The best order of 5 unequal ions in a linear harmonic trap

5 classical particles move on the x axis: 3 of kind A (charge q = 1, trap energy 1.5x²), 1 of kind B (charge q = 2, trap energy x²) and 1 of kind C (charge q = 2, trap energy 1.5x²). A pair at distance r adds qq′/r. Find the order in the ground state, and enclose its energy E₀.

Bounds, including the cost of other orders, are rounded outwards (lower ones down, upper ones up), and the closest rival's energy down and its slack up. Percentages come from the printed bounds.

Clusters first. Write each trap energy as kx²/2. The k total 14, so Lagrange's identity bounds the trap energy below by Σ_pairs kk′r²/28, and each pair can be minimized alone.
pair | number | energy | best r | minimum
AA | 3 | (9/28)r² + 1/r | 1.159 | 1.2946
AB | 3 | (3/14)r² + 2/r | 1.671 | 1.7952
AC | 3 | (9/28)r² + 2/r | 1.46 | 2.0550
BC | 1 | (3/14)r² + 4/r | 2.105 | 2.8497
So E₀ ≥ 18.28. The sum of a triple's three such pair energies has the minimum (certified as below) AAA 4.333 (×1), AAB 5.215 (×3), AAC 5.858 (×3), BAC 6.961 (×3). Each pair lies in 3 triples, and dividing the total by 3 gives E₀ ≥ 19.47. The 5 clusters of 4, divided by 3, give 20.36.

In a fixed order each pair energy is convex in x′ − x, so it lies above its tangent at trial positions, a constant force qq′/r². The particles then decouple. With G the net force on one from the others, minimizing kx²/2 − Gx gives E ≥ E_trial − Σ (kx − G)²/(2k) for that whole order. Take BAAAC at −1.7, −0.7, −0.1, 0.5, 1.4. For each later particle, a row gives the distance, the pair energy and the force on that particle.
B₁ | 1, 2, 2 | 1.6, 1.25, 0.781 | 2.2, 0.9091, 0.413 | 3.1, 1.2903, 0.416
A₂ | 0.6, 1.6667, 2.778 | 1.2, 0.8333, 0.694 | 2.1, 0.9524, 0.454
A₃ | 0.6, 1.6667, 2.778 | 1.5, 1.3333, 0.889
A₄ | 0.9, 2.2222, 2.469
particle | G | kx | slack
B₁ | −3.61 | −3.4 | 0.011
A₂ | −1.926 | −2.1 | 0.0050
A₃ | −0.108 | −0.3 | 0.0061
A₄ | 1.416 | 1.5 | 0.0012
C₅ | 4.228 | 4.2 | 0.00013
The rows' pair energies sum to 5.4494 + 3.4524 + 3 + 2.2222, and the trap adds 6.9550. The minimum for BAAAC is therefore in [21.055, 21.080].

trial for BAAAC | lower | upper | gap/E₀
equal spacing 0.8 from −1.7, matched to the equilibrium | 17.8 | 21.8 | 19%
equilibrium rounded to 0.1 | 21.055 | 21.080 | 0.12%
equilibrium rounded to 0.01 | 21.0707 | 21.0751 | 0.021%
equilibrium rounded to 0.001 | 21.0744413 | 21.0744483 | 3.3×10⁻⁵%
Measured from the final upper bound, the cluster bounds leave 13%, 7.6% and 3.4%.

The closest rival, ACAAB, taken at −1.4, −0.6, 0.1, 0.7, 1.8, has the unbalanced forces 0.208, −1.035, 0.756, 0.435, −0.365, so it can't go below its energy less its slack, 22.461 − 0.346 = 22.115. Certifying all 10 orders (up to reflection) at their equilibria, in interval arithmetic, took 0.01 s.
rank | order | spacings | E, at least
1 | BAAAC | 1.03, 0.60, 0.59, 0.90 | 21.0744472
2 | ACAAB | 0.77, 0.76, 0.60, 1.03 | 22.42
3 | AAACB | 0.64, 0.58, 0.77, 1.20 | 22.43
4 | AACAB | 0.63, 0.73, 0.75, 1.04 | 22.81
5 | ABAAC | 0.74, 0.77, 0.59, 0.90 | 23.46
6 | AAABC | 0.63, 0.57, 0.76, 1.02 | 23.78
7 | AABAC | 0.62, 0.70, 0.73, 0.89 | 24.22
8 | ABACA | 0.73, 0.78, 0.76, 0.76 | 24.90
9 | AACBA | 0.63, 0.71, 0.94, 0.72 | 25.42
10 | AABCA | 0.62, 0.70, 0.91, 0.75 | 25.77
The first equilibrium's energy is at most 21.0744473. So 21.0744472 ≤ E₀ ≤ 21.0744473, and the ground state is BAAAC. Any inequivalent order costs at least 1.3 more, about 6.2% of E₀.